A nuclear rotor with a frozen quasiparticle at spin 25/2: bounds from sums of squares

A rigid core with rotational constants a_k = 3, 5, 2 carries a fixed angular momentum j = (0, 0, 13/2). Its energy is Σ a_k (S_k − j_k)², less the constant 84.5. On the 26 states of S = 25/2, with [S_x, S_y] = iS_z,
H = 3 S_x² + 5 S_y² + 2 S_z² − 26 S_z.
Bound the lowest eigenvalue E.

Bounds are rounded outwards (lower ones down, upper ones up). Gaps and percentages come from the printed numbers, unless stated otherwise.

A coherent state along the unit vector n has ⟨S_x²⟩ = 150 n_x² + 6.25, so ⟨H⟩ = 450 n_x² + 750 n_y² + 300 n_z² − 325 n_z + 62.5. At n = (0, 0, 1), E ≤ 37.50. At the unrounded minimum the curvatures of ⟨H⟩/S are 50.00 and 98.00, so harmonic fluctuations would lower its 37.500 by (√98.00 − √50.00)²/4, to 35.500 (uncertified). With m the projection on the unrounded best n, the states m = 23/2 and 21/2 lie 74.0 and 144 above m = 25/2, and |⟨25/2|H|21/2⟩| ≈ 17.3. Mixing m ≥ 21/2 gives E ≤ 35.446, m ≥ 17/2 gives E ≤ 35.367 and m ≥ 9/2 gives E ≤ 35.364.

Berezin–Lieb. H is an integral over coherent-state projectors, which resolve the identity, of a function found by S_x → 13.5 n_x and S_x² → 13.5·14 n_x² − 6.75. So E is at least that function's minimum on the sphere. The function is 567 n_x² + 945 n_y² + 378 n_z² − 351 n_z − 67.5. Adding −202.23 (n² − 1) and completing squares, E ≥ −67.5 + 202.23 − 175.5²/175.77 ≥ −40.51.

Real squares. Adding −1 times the Casimir S_x² + S_y² + S_z² = 168.75 gives H − 168.75 = 2 S_x² + 4 S_y² + S_z² − 26 S_z. Completing each square, E ≥ 168.75 − 13² ≥ −0.25. Equality would need the sharp values S_x = 0, S_y = 0 and S_z = 13, against ΔS_x ΔS_y ≥ |⟨S_z⟩|/2 = 6.5.

Complex squares are positive too, and bring in the commutators:
A = 1.931 S_x + 2.755 iS_y, A†A = 3.728761 S_x² + 7.590025 S_y² − 5.319905 S_z,
B = 0.931 S_z − 11.6225, B†B = 0.866761 S_z² − 21.641095 S_z + 135.08250625.
With −1.069 times the Casimir,
H − 180.39375 = 1.931 S_x² + 3.931 S_y² + 0.931 S_z² − 26 S_z = A†A/1.931 + B†B/0.931 + r S_y² − 11.6225²/0.931,
where r = 3.931 − 2.755²/1.931 ≈ 0.00038 > 0. So E ≥ 180.39375 − 11.6225²/0.931 ≥ 35.299.

Diagonalization gives E ≤ 35.36362, which is about 2.14 below the best coherent state's 37.500. Gaps are shares of that 2.14. The ground state's unrounded moments give ⟨A†A/1.931⟩ ≈ 0.0020, ⟨B†B/0.931⟩ ≈ 0.060 and ⟨r S_y²⟩ ≈ 0.0017. The harmonic estimate is too high by 6.4%. The best sums of squares of polynomials of degree d in the spin give these bounds, beside the (uncertified) moments of their dual solutions. Each row has its own certificate, which isn't printed, so d = 1 can beat the rounded squares above.
d | operators | E ≥ | gap | ⟨S_x²⟩ | ⟨S_y²⟩ | ⟨S_z²⟩ | ⟨S_z⟩ | time
1 | 4 | 35.30162 | 2.9% | 8.89 | 4.37 | 155.49 | 12.47 | 30 ms
2 | 9 | 35.36361 | 0.00047% | 8.80 | 4.42 | 155.53 | 12.47 | 80 ms
exact | – | 35.36361 | – | 8.80 | 4.42 | 155.53 | 12.47 | –

For other spins, with the linear terms multiplied by S/12.5, the energy, that scale and each method's gap are below. The row S = 25/2 uses the figures above, and the others unrounded ones.
S | E ≤ | scale | Berezin–Lieb | real squares | d = 1 | d = 2
3 | 10.75 | 0.533 | 3697% | 1569% | 11% | 0.040%
6 | 20.09 | 1.04 | 3607% | 1634% | 5.8% | ≤0.01%
25/2 | 35.37 | 2.14 | 3545% | 1664% | 2.9% | 0.00047%
25 | 45.75 | 4.25 | 3523% | 1682% | 1.5% | ≤0.01%
50 | −8.47 | 8.48 | 3509% | 1689% | 0.74% | ≤0.01%